The third heavy-hole miniband of a GaAs/AlGaAs superlattice with ten layers in 26.9 nm

At zero in-plane momentum, a heavy hole's envelope u(z) has H = −(d/dz) p (d/dz) + V, with p = (38.1/m) meV nm² for a relative mass m. These model layers repeat without end:

layer | material | d (nm) | V (meV) | m
1 | Al0.4Ga0.6As | 1.5 | 200 | 0.39
2 | GaAs | 5 | 0 | 0.35
3 | Al0.4Ga0.6As | 1.2 | 200 | 0.39
4 | GaAs | 4 | 0 | 0.35
5 | Al0.4Ga0.6As | 1.2 | 200 | 0.39
6 | GaAs | 4 | 0 | 0.35
7 | Al0.4Ga0.6As | 0.5 | 200 | 0.39
8 | GaAs | 4 | 0 | 0.35
9 | Al0.4Ga0.6As | 1.5 | 200 | 0.39
10 | GaAs | 4 | 0 | 0.35

Enclose miniband 3 for all Bloch vectors, in meV.

All bounds are rounded outwards (lower ones down, upper ones up). Widths, gaps and percentages come from the printed bounds.

A free (Neumann) cut lets u jump, so it can only lower the levels. A hard (Dirichlet) one forces u = 0, and can only raise them. Neither leaves any dependence on the Bloch vector. Cutting all ten interfaces leaves boxes with levels V + p(jπ/d)², from j = 0 if free and j = 1 if hard. Here p ≈ 97.7, 108.857, 97.7, 108.857, 97.7, 108.857, 97.7, 108.857, 97.7, 108.857 and pπ²/d² ≈ 429, 43.0, 670, 67.1, 670, 67.1, 3857, 67.1, 429, 67.1. Rounded outwards, the free levels start 0, 0, 0, 0 and the hard ones 43, 68, 68, 68.

Cutting through the middles of layers 1, 3, 5, 7 and 9 leaves five wells.

between layers | lowest free levels ≥ | lowest hard levels ≤
1 and 3 | 21.1, 83.0 | 28.4, 113.2
3 and 5 | 27.4 | 41.6, 166.2
5 and 7 | 21.7, 100.4 | 46.5
7 and 9 | 22.6, 102.9 | 45.1
9 and 1 | 29.6 | 39.3, 156.2

Sorted, these put miniband 3 in [22.6, 41.6] and miniband 4 above 27.4, which doesn't separate them.

Each level is certified by a count. A layer's solution with end values u and w gives ⟨H − E⟩ = a(u² + w²) − 2buw, where q = √(|E − V|/p), a = pq cot qd and b = pq/sin qd (hyperbolic if E < V). Adding these forms gives an exact Schur complement, a cyclic matrix in which neighbouring interfaces couple by −b (the last by +b if u is antiperiodic). So the levels below E number Σ ⌊qd/π⌋, over layers with E > V, plus that matrix's negative pivots (Wittrick–Williams).

By Floquet theory the bottom of miniband 3 is the third periodic level. At E = 32.6, with p and q unrounded in the later columns:

layer | E − V | q | qd | a | b
1 | −167.4 | 1.3090 | 1.964 | 133.02 | 36.62
2 | 32.6 | 0.5472 | 2.736 | −138.81 | 151.06
3 | −167.4 | 1.3090 | 1.571 | 139.43 | 55.57
4 | 32.6 | 0.5472 | 2.189 | −42.36 | 73.10
5 | −167.4 | 1.3090 | 1.571 | 139.43 | 55.57
6 | 32.6 | 0.5472 | 2.189 | −42.36 | 73.10
7 | −167.4 | 1.3090 | 0.655 | 222.52 | 182.10
8 | 32.6 | 0.5472 | 2.189 | −42.36 | 73.10
9 | −167.4 | 1.3090 | 1.964 | 133.02 | 36.62
10 | 32.6 | 0.5472 | 2.189 | −42.36 | 73.10

From the interface before layer 1, the diagonal is 90.66, −5.79, 0.62, 97.07, 97.07, 97.07, 180.16, 180.16, 90.66, 90.66 and the corner entry −73.10. These rounded entries have pivots 90.7, −20.6, 1109, 94.3, 40.4, 20.6, −78.9, 600, 81.8, 0.29, of the same signs as the exact ones, so the count is 0 + 2 = 2 and the bottom is above 32.6.

The top of miniband 3 is the third antiperiodic level. At E = 33.8:

layer | E − V | q | qd | a | b
1 | −166.2 | 1.3043 | 1.956 | 132.62 | 36.76
2 | 33.8 | 0.5572 | 2.786 | −163.39 | 174.29
3 | −166.2 | 1.3043 | 1.565 | 139.07 | 55.71
4 | 33.8 | 0.5572 | 2.229 | −46.89 | 76.67
5 | −166.2 | 1.3043 | 1.565 | 139.07 | 55.71
6 | 33.8 | 0.5572 | 2.229 | −46.89 | 76.67
7 | −166.2 | 1.3043 | 0.652 | 222.33 | 182.19
8 | 33.8 | 0.5572 | 2.229 | −46.89 | 76.67
9 | −166.2 | 1.3043 | 1.956 | 132.62 | 36.76
10 | 33.8 | 0.5572 | 2.229 | −46.89 | 76.67

From the interface before layer 1, the diagonal is 85.73, −30.77, −24.32, 92.18, 92.18, 92.18, 175.44, 175.44, 85.73, 85.73 and the corner entry 76.67. These rounded entries have pivots 85.7, −46.5, 628, 87.2, 24.8, −33.0, 354, 81.6, 13.7, −1.4, of the same signs as the exact ones, so the count is 0 + 3 = 3 and the top is below 33.8.

Bisecting on the same count gives the levels for each choice of cut:

cut at | bottom ≥ | top ≤ | excess over the last row's width | time
every interface | 0 | 68 | 5663% | –
every barrier | 22.6 | 41.6 | 1510% | 0.7 s
middle of layer 1 only | 31.43 | 33.79 | 100% | 0.2 s on average
middle of layer 2 only | 24.25 | 34.23 | 746% | –
middle of layer 3 only | 30.24 | 33.94 | 214% | –
middle of layer 4 only | 32.27 | 34.08 | 53% | –
middle of layer 5 only | 31.09 | 34.17 | 161% | –
middle of layer 6 only | 29.56 | 34.06 | 281% | –
middle of layer 7 only | 24.20 | 33.86 | 719% | –
middle of layer 8 only | 30.96 | 34.17 | 172% | –
middle of layer 9 only | 31.85 | 34.02 | 84% | –
middle of layer 10 only | 32.51 | 33.89 | 17% | –
no cut | 32.60 | 33.78 | – | 0.1 s

The free cut in layer 7 loses about 8.4 at the bottom. Adding γu² just after it and subtracting γu² just before it changes nothing in the uncut crystal, but makes the bound 32.46 at γ = 220, 32.60 at γ = 430 and 32.57 at γ = 860 meV nm. These γ are chosen from the uncut crystal's edge state, as about half, once and twice its p(du/dz)/u ≈ 432 there.

With no cut, the bottom is also at most 32.61 and the top at least 33.77, so the width lies in [1.16, 1.18]. Miniband 2 ends in [24.20, 24.21], so the gap below lies in [8.39, 8.41]. Miniband 4 starts in [34.22, 34.23], so the gap above lies in [0.44, 0.46].